H at 1 bohr from a dielectric: a lower bound from the local energy, built term by term

An electron is kept in z > 0 by a hard wall, and is at distance b from a nucleus B of charge 1, fixed on the z axis at z = 1. Its distance from B's mirror image A is a. The medium behind the wall gives each charge an image of −0.5 times that charge. E is the ground-state energy. In atomic units, without the constant Coulomb energy between A and B,
  H = −∇²/2 + V, with V = 1/(2a) − 1/b − 1/(8z).
A large variational calculation gives E ≈ −0.229051 (computed), and the continuum starts at −0.0078125. The task is to prove a lower bound without a basis set.

The configurations are 0 ≤ a − b ≤ 2 ≤ a + b. Let c = (a² + b² − 4)/(2ab), the cosine of the angle between the directions to A and B. Also z = (a² − b²)/4. The lowest state is unique and has no nodes, so it is a function of a and b. With Δ = ∇²,
  |∇a|² = 1, |∇b|² = 1, ∇a·∇b = c, Δa = 2/a, Δb = 2/b.

The local energy of φ = exp(−S) is
  W = Hφ/φ = V + ΔS/2 − |∇S|²/2.
For any state ψ of this form, integration by parts gives ⟨ψ|H − W|ψ⟩ = ∫|∇ψ − ψ∇φ/φ|²/2 ≥ 0, so E ≥ inf W (Barta's inequality). Here S must be finite inside the region. It may have cusps, but no kink across a surface, which would add a delta function to W. W is concave in the coefficients of S, so optimizing them is a convex problem with one constraint for each configuration, and only a few constraints are active. Adding a multiple of f to S changes W at the rate Δf/2 − ∇S·∇f. It can raise the best bound by at most its coefficient times the sum of these rates, weighted by the active constraints' Lagrange multipliers. Limits are for ε → 0⁺. Where W diverges, the constraint is that its leading coefficient is not negative, and the rates are those of that coefficient. The rates use the printed coefficients. Multipliers and optimized values are only computed. The multipliers add up to 1, apart from those where W diverges, and negligible ones are left out. “Proved” means that W ≥ the bound, with its denominators cleared, was verified rigorously for all configurations by Bernstein subdivision. Proved bounds are rounded down, and the gaps and their percentages come from the bounds and E as printed.

Start with S = αb + βa + γ ln(a² − b²), for which
  W = (2β + 1)/(2a) + (α − 1)/b − 1/(8z) − 2γa²/(a² − b²)² − 2γb²/(a² − b²)² + 4γabc/(a² − b²)² − (β + 2γa/(a² − b²))²/2 − (α − 2γb/(a² − b²))²/2 − c(α − 2γb/(a² − b²))(β + 2γa/(a² − b²)).
With γ = −0.14, β = −0.04 and α = 1, E ≥ −0.54 is proved, which leaves a gap of 0.31 to the computed E.
At the optimum, the active constraints are:
  (1) a = 1/ε + 1 + ε, b = 1/ε + 1 − ε (far away): W → −α²/2 − αβ − β²/2 − γ²/2 − γ/2 − 1/8, multiplier 0.66
  (2) a = 1.585, b = 0.415 (between A and B): multiplier 0.34
  (3) a = 2 + ε, b = ε (at B): εW → α − 1, multiplier 0.26
Constraint (2) lies on a = 1 + 0.5ℓ, b = 1 − 0.5ℓ for some ℓ, where
  W = −γ(2 + ℓ)²/(8ℓ²) − γ(4 − ℓ²)/(4ℓ²) − γ(2 − ℓ)²/(8ℓ²) − 1/(4ℓ) + (2β + 1)/(2 + ℓ) + 2(α − 1)/(2 − ℓ) − (0.5γ(2 + ℓ)/ℓ + 0.5γ(2 − ℓ)/ℓ − α + β)²/2.

Each new term comes from a scan of simple ones, with constants sized from the variational wave function. Every candidate in turn is added, with all the coefficients roughly optimized, and one is picked by how much of the gap it closes, with a penalty for a long Δf. The other candidates shown are sampled afterwards, favouring those that gain, but leaving out any that beat it or nearly tie. Pairs of the candidates shown are tried too, though some may be skipped. A pair is kept only if it looks clearly better than those tried that include the term picked and have no tiny coefficient. The search also tries dropping a term that it added earlier, or changing any constant in it. These tries are reported only when they are adopted.

Round 1. About 60 candidates are tried for a term δf, including these:
  f = ln(2 + b), Δf = 2/(b(2 + b)) − 1/(2 + b)².
  f = ln(3 + a − b), Δf = 2/(a(3 + a − b)) − 2/(b(3 + a − b)) + 2(c − 1)/(3 + a − b)².
  f = ln(a + b), Δf = 2/(a(a + b)) + 2/(b(a + b)) − 2(1 + c)/(a + b)².
  f = ln(5 + a² + b²), Δf = 4(19 + a² + b²)/(5 + a² + b²)².
With all the coefficients optimized again:
  f | rates at (1), (2), (3) | weighted sum | best δ | bound
  ln(2 + b) | 0, 0.38, 0.5 | 0.26 | 1.6 | −0.36
  ln(3 + a − b) | 0, 0.072, −0.2 | −0.028 | −1.0 | −0.52
  ln(a + b) | 0, 1.5, 0.5 | 0.64 | 0.71 | −0.28
  ln(5 + a² + b²) | 0, 1.1, 0 | 0.37 | 0.34 | −0.44
Keep ln(a + b), so that S = αb + βa + γ ln(a² − b²) + δ ln(a + b).
With δ = 0.7, γ = −0.65, β = 0.03 and α = 0.655, E ≥ −0.281 is proved, which leaves a gap of 0.052.
At the optimum, the active constraints are:
  (1) a = 3.04, b = 2.39: multiplier 0.87
  (2) a = 2.23, b = 0.23 (on the axis): multiplier 0.13
Constraint (2) lies on a = 2 + b, where
  W = (α − 1)/b − 1/(8(1 + b)) + δ/(b(2 + 2b)) + δ/((2 + 2b)(2 + b)) − 2δ/(2 + 2b)² + (2β + 1)/(2(2 + b)) − 2γ(2 + b)²/(4 + 4b)² + 4γb(2 + b)/(4 + 4b)² − 2γb²/(4 + 4b)² − (α + β + 2δ/(2 + 2b) + 2γ(2 + b)/(4 + 4b) − 2γb/(4 + 4b))²/2.

Round 2. About 60 candidates are tried for a term ηf, including these:
  f = ln(5 + b), Δf = 2/(b(5 + b)) − 1/(5 + b)².
  f = ln(10 + ab), Δf = −(40 − 30a² − 30b² − a³b − ab³)/(ab(10 + ab)²).
  f = ln(3 + a² − b²), Δf = −16/(3 + a² − b²)².
  f = ln(1 + a), Δf = 2/(a(1 + a)) − 1/(1 + a)².
With all the coefficients optimized again:
  f | rates at (1), (2) | weighted sum | best η | bound
  ln(5 + b) | −0.080, 0.67 | 0.018 | 1.6 | −0.261
  ln(10 + ab) | −0.087, 0.83 | 0.032 | 1.3 | −0.259
  ln(3 + a² − b²) | 0.23, −0.49 | 0.14 | 0.27 | −0.254
  ln(1 + a) | −0.022, −0.13 | −0.036 | −0.14 | −0.277
Keep ln(3 + a² − b²), so that S = αb + βa + γ ln(a² − b²) + δ ln(a + b) + η ln(3 + a² − b²).
With η = 0.27, δ = 0.74, γ = −0.84, β = 0.013 and α = 0.648, E ≥ −0.255 is proved, which leaves a gap of 0.026.
At the optimum, the active constraints are:
  (1) a = 2.82, b = 0.82 (on the axis): multiplier 0.54
  (2) a = 4.4, b = 3.74: multiplier 0.37
  (3) a = 1.39, b = 0.61 (between A and B): multiplier 0.09

Round 3. About 55 candidates are tried for a term ζf, including these:
  f = 1/a, Δf = 0.
  f = ab/(a + b), Δf = −2(4ab − a⁴ − a³b − ab³ − b⁴)/(ab(a + b)³).
  f = ln(a), Δf = 1/a².
  f = ln(a² + b²), Δf = 4(4 + a² + b²)/(a² + b²)².
  f = ln(10 + a²), Δf = 6/(10 + a²) − 4a²/(10 + a²)².
  f = b²/(2 + b), Δf = 6/(2 + b) − 6b/(2 + b)² + 2b²/(2 + b)³.
  f = ln(2 + b).
With all the coefficients optimized again:
  f | rates at (1), (2), (3) | weighted sum | best ζ | bound
  1/a | 0.089, 0.026, −1.3 | −0.059 | −0.29 | −0.2394
  ab/(a + b) | 0.204, −0.216, −0.637 | −0.027 | −0.052 | −0.2530
  ln(a) | −0.19, −0.087, 2.1 | 0.054 | 0.28 | −0.2438
  ln(a² + b²) | −0.26, −0.24, 4.1 | 0.14 | 0.050 | −0.2496
  ln(10 + a²) | −0.106, −0.0921, 0.819 | −0.018 | −0.052 | −0.2533
  b²/(2 + b) | 0.43, −0.43, −0.15 | 0.060 | 0.088 | −0.2507
  ln(2 + b) | 0.12, −0.11, −0.42 | −0.014 | −0.32 | −0.2518
Keep 1/a, so that S = αb + βa + γ ln(a² − b²) + δ ln(a + b) + η ln(3 + a² − b²) + ζ/a.
With ζ = −0.3, η = 0.5, δ = 0.66, γ = −1, β = −0.035 and α = 0.67, E ≥ −0.2397 is proved, which leaves a gap of 0.011.
At the optimum, the active constraints are:
  (1) a = 3.15, b = 2.2: multiplier 0.64
  (2) a = 3, b = 1 (on the axis): multiplier 0.32
  (3) a = 1.47, b = 0.53 (between A and B): multiplier 0.04
  (4) a = 2 + ε, b = ε (at B): εW → α + δ/2 − 1, multiplier 0.14
  (5) a = 1 + 0.5ε, b = 1 − 0.5ε (at the wall, between A and B): ε²W → −2γ² − 2γ, multiplier 0.027

Round 4. About 55 candidates are tried for a term κf, including these:
  f = ln(50 + a²), Δf = 6/(50 + a²) − 4a²/(50 + a²)².
  f = ln(a).
  f = ln(20 + ab), Δf = −(80 − 60a² − 60b² − a³b − ab³)/(ab(20 + ab)²).
  f = b²/a², Δf = 6/a² + 2b²/a⁴ − 8bc/a³.
  f = b²/(5 + b²), Δf = 6/(5 + b²) − 14b²/(5 + b²)² + 8b⁴/(5 + b²)³.
With all the coefficients optimized again:
  f | rates at (1), (2), (3), (4), (5) | weighted sum | best κ | bound
  ln(50 + a²) | 0.0082, −0.023, 0.18, 0, 0 | 0.0051 | 0.47 | −0.2373
  ln(a) | −0.059, −0.17, 1.8, 0, 0 | −0.020 | −0.10 | −0.2381
  ln(20 + ab) | −0.034, 0.055, −0.0016, 0.1, 0 | 0.0098 | 0.58 | −0.2357
  b²/a² | −0.12, 0.097, 0.59, 0, 0 | −0.022 | −0.016 | −0.2393
  b²/(5 + b²) | −0.13, 0.14, 0.066, 0, 0 | −0.036 | −0.018 | −0.2391
Keep ln(20 + ab), so that S = αb + βa + γ ln(a² − b²) + δ ln(a + b) + η ln(3 + a² − b²) + ζ/a + κ ln(20 + ab).
With κ = 0.6, ζ = −0.25, η = 0.46, δ = 0.81, γ = −1, β = −0.076 and α = 0.546, E ≥ −0.2359 is proved, which leaves a gap of 0.0068.
At the optimum, the active constraints are:
  (1) a = 4.26, b = 3.45: multiplier 0.55
  (2) a = 2.68, b = 0.68 (on the axis): multiplier 0.29
  (3) a = 1.87, b = 0.75: multiplier 0.14
  (4) a = 1.575, b = 0.425 (between A and B): multiplier 0.02
  (5) a = 1 + 0.5ε, b = 1 − 0.5ε (at the wall, between A and B): ε²W → −2γ² − 2γ, multiplier 0.037

Round 5. About 55 candidates are tried for a term νf, including these:
  f = ln(10 + ab).
  f = 1/(10 + a² − b²), Δf = 32/(10 + a² − b²)³.
  f = b/a, Δf = 2/(ab) − 2c/a².
  f = 1/(3 + a² − b²), Δf = 32/(3 + a² − b²)³.
  f = b²/a².
  f = ln(10 + a²).
  f = b/(1 + a), Δf = 2/(b(1 + a)) − 2b/(a(1 + a)²) − 2c/(1 + a)² + 2b/(1 + a)³.
With all the coefficients optimized again:
  f | rates at (1), (2), (3), (4), (5) | weighted sum | best ν | bound
  ln(10 + ab) | −0.123, 0.208, 0.0701, 0.0633, 0 | 0.0038 | 0.21 | −0.2351
  1/(10 + a² − b²) | −0.00024, 0.013, −0.018, −0.043, 0 | 0.00026 | 4.4 | −0.2349
  b/a | −0.064, 0.22, −0.12, 0.33, 0 | 0.018 | 0.11 | −0.2343
  1/(3 + a² − b²) | 0.0080, 0.046, −0.045, −0.17, 0 | 0.0080 | 0.54 | −0.2325
  b²/a² | −0.092, 0.19, 0.23, 0.83, 0 | 0.053 | 0.035 | −0.2343
  ln(10 + a²) | −0.084, −0.084, 0.36, 0.70, 0 | −0.0062 | −0.18 | −0.2352
  b/(1 + a) | −0.064, 0.17, −0.061, 0.17, 0 | 0.0090 | 0.20 | −0.2342
Keep 1/(3 + a² − b²), so that S = αb + βa + γ ln(a² − b²) + δ ln(a + b) + η ln(3 + a² − b²) + ζ/a + κ ln(20 + ab) + ν/(3 + a² − b²).
With ν = 0.5, κ = 0.68, ζ = −0.397, η = 0.5, δ = 0.796, γ = −1, β = −0.0915 and α = 0.5385, E ≥ −0.2327 is proved, which leaves a gap of 0.0036.

So far, S = 0.5385b − 0.0915a − ln(a² − b²) + 0.796 ln(a + b) + 0.5 ln(3 + a² − b²) − 0.397/a + 0.68 ln(20 + ab) + 0.5/(3 + a² − b²)
gives E ≥ −0.2327. The gap is 1.2% of the first one, and 1.6% of the binding energy. Optimized, all the terms give −0.2325, and leaving out one that was added earlier would give:
  without ln(a + b): −0.273
  without ln(3 + a² − b²): −0.261
  without 1/a: −0.2424
  without ln(20 + ab): −0.2373

The search went further. Those steps are left out, as each gained little or was not proved, but they did lead to a better bound. The best one proved is E ≥ −0.2323, which leaves a gap of 0.0032, and comes from
  S = 0.5522b − 0.1037a − 0.998 ln(a² − b²) + 0.775 ln(a + b) + 0.54 ln(3 + a² − b²) − 0.453/a + 0.48 ln(20 + ab) + 0.7/(3 + a² − b²) + 0.2ab/(20 + a + b).